2 + 7 unequal charges on the sphere S² with the Gaussian core exp(−3r²)

9 classical particles lie on the unit sphere in ℝ³: 2 of kind A with charge q = 1 and 7 of kind B with charge q = 2. A pair at chord distance r has the energy qq′ times exp(−3r²). Enclose the lowest total energy E₀.

Bounds are rounded outwards (lower ones down, upper ones up). Unless stated otherwise, gaps come from the printed bounds, and shares of the gap are rounded so that they add up.

With t = x·y = 1 − r²/2, two unit charges have f(t) = exp(6t − 6). The zonal polynomials of S² are P₁ = t, P₂ = (3t² − 1)/2, P₃ = (5t³ − 3t)/2, P₄ = (35t⁴ − 30t² + 3)/8, … By the addition theorem, Σ_ij z_i z_j P_k(t_ij) ≥ 0 for any weights z.

First take z = q. Then any h = Σ c_k P_k ≤ f with c₁, c₂, … ≥ 0 gives E₀ ≥ [256c₀ − 30h(1)]/2, as Σq = 16 and Σq² = 30. That is the Delsarte–Yudin problem for M = 128/15 ≈ 8.533 equal particles. If their low multipoles vanished, a particle's partners would have Σ t^j = M⟨t^j⟩ − 1, with the uniform average ⟨t^j⟩, that is −1, 1.8444, −1, 0.7067, … The best h of degree m touches f at the nodes t of their Gauss or Radau rule, with weights w, and proves 15 Σ w f. The table uses the unrounded t and w.
m | t (w) | f(t) | lower bound
1 | −0.133 (7.53) | 0.001118 | 0.126
2 | −1 (1.75), 0.129 (5.79) | 6.144×10⁻⁶, 0.005383 | 0.467
3 | −0.705 (3.08), 0.264 (4.45) | 3.601×10⁻⁵, 0.01209 | 0.808

A single h touches f at the same t for all pairs, whatever their charges. Instead give pairs of the kinds a and b their own h_ab = c_ab + Σ G_k[a, b] P_k ≤ f. If the matrices G_k are positive semidefinite, each multipole term T_k = ½ Σ_ij q_i q_j G_k[a_i, a_j] P_k(t_ij) is nonnegative, and E is a constant plus Σ_pairs qq′(f − h_ab) + Σ T_k. A certificate of degree 3, checked in interval arithmetic, is
h_AA = 0.035737 + 0.10227 P₁ + 0.09681 P₂ + 0.05813 P₃
h_AB = 0.028944 + 0.07207 P₁ + 0.0647 P₂ + 0.03223 P₃
h_BB = 0.02197 + 0.05079 P₁ + 0.04325 P₂ + 0.01787 P₃
The G_k pass an exact positivity test, with determinants 2.1×10⁻⁷, 9.4×10⁻⁷, 1.0×10⁻⁸. The constant is qq′c_ab for each pair, less ½q² Σ_k G_k[a, a] for each particle:
E₀ ≥ 1 × 0.035737 + 28 × 0.028944 + 84 × 0.02197 − 1 × 0.25721 − 14 × 0.11191 = 0.867699.

Semidefinite programs give the best certificates. The middle columns are the dual optimum's nearest shell with at least 0.05 partners, as t (partners), and are uncertified.
degree | A around A | A around B | B around B | lower bound | seconds
1 | −0.042 (1) | −0.093 (2) | −0.145 (6) | 0.128 | 0.07
2 | 0.265 (1) | 0.188 (1.47) | 0.111 (4.66) | 0.484 | 0.1
3 | 0.468 (1) | 0.349 (1.01) | 0.24 (3.68) | 0.8680 | 0.1
4 | 0.473 (0.71) | 0.35 (1.06) | 0.243 (3.63) | 0.8722 | 0.2
7 | 0.475 (1) | 0.37 (0.97) | 0.246 (3.54) | 0.8937 | 0.3
14 | 0.475 (1) | 0.37 (0.97) | 0.245 (3.54) | 0.8937 | 0.6

The best of 800 numerical descents (point group C2v) has its nearest pairs in these ranges (up to four in a row).
pairs | t (partners) | energy of all such pairs
A around A | −0.5 (1) | 0.00013
A around B | 0.4 to 0.38 (1.14), −0.5 (0.29), −0.71 (0.57) | 0.41559
B around B | 0.3 (1.14), 0.23 to 0.16 (2), 0.004 (0.57), −0.69 (1.14) | 0.50689
So 0.8937 ≤ E₀ ≤ 0.9227. Relative to the upper bound, the gap is 12% with a single h of degree 3, and with matrices 86% at degree 1, 48% at 2, 5.9% at 3, 5.5% at 4, 3.1% at 7 and 3.1% at 14.

From unrounded values, the last gap comes from f − h on BB pairs (58%), T₃ (15%), f − h on AB pairs (7%), T₂ (7%) and other terms, each no larger (13% in all). In the degree-14 certificate, the top eigenvectors of G₁, G₂, …, times the charges, weight a B 1.47, 1.38, 1.2 times as much as an A, against the charge ratio 2.